Four quantum particles joined as a chain of four: bounds from springs

Four distinguishable particles of mass 1, except that number 4 has mass 10, move in the three-dimensional continuum at zero total momentum. They are bonded along 12, 23, 34, and H = Σpᵢ²/2mᵢ + Σ_bonds v(r), with ħ = 1. Bound the ground-state energy E for v = ln r and v = r⁴.

Bounds are rounded outwards (lower ones down, upper ones up), and the constants in their formulas in the safe direction. Percentages come from the printed numbers.

If the kinetic energy is at least Σap², with each p conjugate to its bond, then E is at least the sum of the lowest levels e(a) of ap² + v. The naive split divides each particle's 1/2m equally among its bonds. Any springs kr²/2 on the bonds give a split that wastes nothing: if their ground state has ⟨r²⟩ = (3/2)D on a bond, then a = kD²/2 and p = Σₗ⟨rₗ·r⟩pₗ/⟨r²⟩ (optimized Hall–Post). In the tables D, a and e are rounded down in turn, and sums count each bond of a row. For k = 1 the normal modes' z = ω² solve 10z³ − 51z² + 64z − 13 = 0, and are 0.251, 1.59, 3.26, so Σω = ΣD ≈ 3.567.
bonds | naive a | D | a
12 | 1/2 + 1/4 = 3/4 | 1.355767 | 0.919052
23 | 1/4 + 1/4 = 1/2 | 1.275507 | 0.813459
34 | 1/4 + 1/20 = 3/10 | 0.935910 | 0.437963

For v = ln r, scaling gives e(a) ≥ 1.04433 + (ln a)/2. The best springs obey k ∝ 1/D, solved by iteration (0.03 s) and rounded.
bond | naive e | e at k = 1 | tuned k | D | a | e
12 | 0.9004 | 1.0021 | 0.51 | 1.88767 | 0.90864 | 0.9964
23 | 0.6977 | 0.9411 | 0.59 | 1.62891 | 0.78273 | 0.9218
34 | 0.4423 | 0.6315 | 1 | 0.96373 | 0.46438 | 0.6608
Summing over bonds gives E ≥ 2.0404 (naive), 2.5747 (k = 1) and 2.5790 (tuned k). Parabolas α + 0.48 kr²/2 that touch v lie above it, so envelope theory gives Σα + (3/2)Σω ≤ 0.2015 + 4.3313 × √0.48, and E ≤ 3.2024. A Gaussian with variances sD has ⟨H⟩ ≤ 1.0829/s + 1.5 ln s + 1.6377, so E ≤ 2.6490 at s = 0.722. Write it as exp(−ρ²/4s). Any function of this hyperradius ρ sees at most −0.48129∇² + 3 ln ρ − 1.4853 in 9 dimensions, the operator that reproduces those terms, so E ≤ 2.6223. On a tree, a product of two-body ground states has no cross terms, so E ≤ 2 e(1) + e(11/20) ≤ 2.8342, as e(1) ≤ 1.04434. A sum of 50 Gaussians reaches 2.5895 (4.7 s).
Thus 2.5790 ≤ E ≤ 2.5895. Relative to ⟨T⟩ = 1.5, the three splits fall short by 37%, 0.99% and 0.70%, and the envelope misses by 41%. Tuning the springs closes 29% of the gap left at k = 1.

For v = r⁴, scaling gives e(a) ≥ 3.79967 a^(2/3). The best springs obey k ∝ D, solved by iteration (0.03 s) and rounded.
bond | naive e | e at k = 1 | tuned k | D | a | e
12 | 3.1365 | 3.5917 | 1 | 1.358079 | 0.922189 | 3.5999
23 | 2.3936 | 3.3110 | 0.96 | 1.311637 | 0.825787 | 3.3444
34 | 1.7027 | 2.1913 | 0.77 | 1.052162 | 0.426212 | 2.1519
Summing over bonds gives E ≥ 7.2328 (naive), 9.0940 (k = 1) and 9.0962 (tuned k). Parabolas α + 4.06 kr²/2 that touch v lie below it, so envelope theory gives Σα + (3/2)Σω ≥ −2.5906 + 5.1411 × √4.06, and E ≥ 7.7684. A Gaussian with variances sD has ⟨H⟩ ≤ 1.2853/s + 70.078 s², so E ≤ 9.2109 at s = 0.209. Functions of its hyperradius see at most −0.57125∇² + 0.70786 ρ⁴ in 9 dimensions, so E ≤ 9.1567. On a tree, a product of two-body ground states has no cross terms, so E ≤ 2 e(1) + e(11/20) ≤ 10.1501, as e(1) ≤ 3.79968. A sum of 50 Gaussians reaches 9.1073 (1.3 s).
Thus 9.0962 ≤ E ≤ 9.1073. Relative to the best upper bound, the three splits fall short by 21%, 0.15% and 0.12%, and the envelope misses by 15%. Tuning the springs closes 17% of the gap left at k = 1.